A wire with five sharp bends

A hard-walled strip of width 1 has mitred corners. Its centre line comes from infinity, turns 45° left at A, runs 1, turns 90° left at B, runs 3, turns 120° right at C, runs 2, turns 90° left at D, runs 1, turns 30° left at E, and goes on for ever. Bound the eigenvalues λₙ of −∇² below the continuum's edge π².

Bounds are rounded outwards (lower ones down, upper ones up). Gaps and binding energies come from the printed numbers.

A 60° sector of radius 2 fits into the outer corner at C, out to the inner corner. The first zero of J₃ is below 6.381, so λ₁ ≤ (6.381/2)² ≤ 10.18, too high to show binding.

Let the two leads start 1/4 beyond the first and last inner corners. Cut each lead off. A hard wall at the cut raises the levels. A Robin wall with the coefficient κ = √(t − ε), where t is that lead's threshold, can only lower any level that lies below the energy ε. With ε at the edge, finite elements (Lehmann–Goerisch from below, Ritz from above) bracket the count:

lead kept, in widths | Robin levels ≥ | hard levels ≤ | count | time
0 | 7.817, 8.862, 9.277, 11.47 | 7.844, 9.420, 9.963 | 2 to 3 | 0.2 s
1/2 | 7.827, 8.990, 9.373, 10.97 | 7.836, 9.206, 9.685, 12.08 | 3 | 0.3 s
3/2 | 7.830, 9.065, 9.448, 10.37 | 7.833, 9.103, 9.530, 11.29 | 3 | 0.3 s

Putting ε at each level gives the lower bounds below, and trial tails that decay at the rate κ give the upper ones. Binding is the edge minus the upper bound.

n | κ | lower | upper | binding/edge | gap/binding
1 | 1.427 | 7.83122 | 7.83182 | 20.6% | 0.029%
2 | 0.8862 | 9.08362 | 9.08384 | 7.96% | 0.028%
3 | 0.6206 | 9.48378 | 9.48417 | 3.91% | 0.10%

So exactly three levels lie below the edge. By the same method, a lone bend has its lowest level in [9.8597, 9.8599] at 30°, [9.8208, 9.8210] at 45°, [9.1690, 9.1702] at 90° and [7.9131, 7.9186] at 120°. So by the upper bounds λ₁ binds 1.04 times as strongly as the sharpest bend alone. The table gives the trial probabilities (uncertified).

n | AB | BC | CD | DE | both ends
1 | 0.2% | 45.2% | 50.8% | 3.4% | 0.4%
2 | 39.4% | 39.1% | 2.6% | 2.0% | 16.9%
3 | 2.1% | 9.4% | 24.5% | 38.4% | 25.6%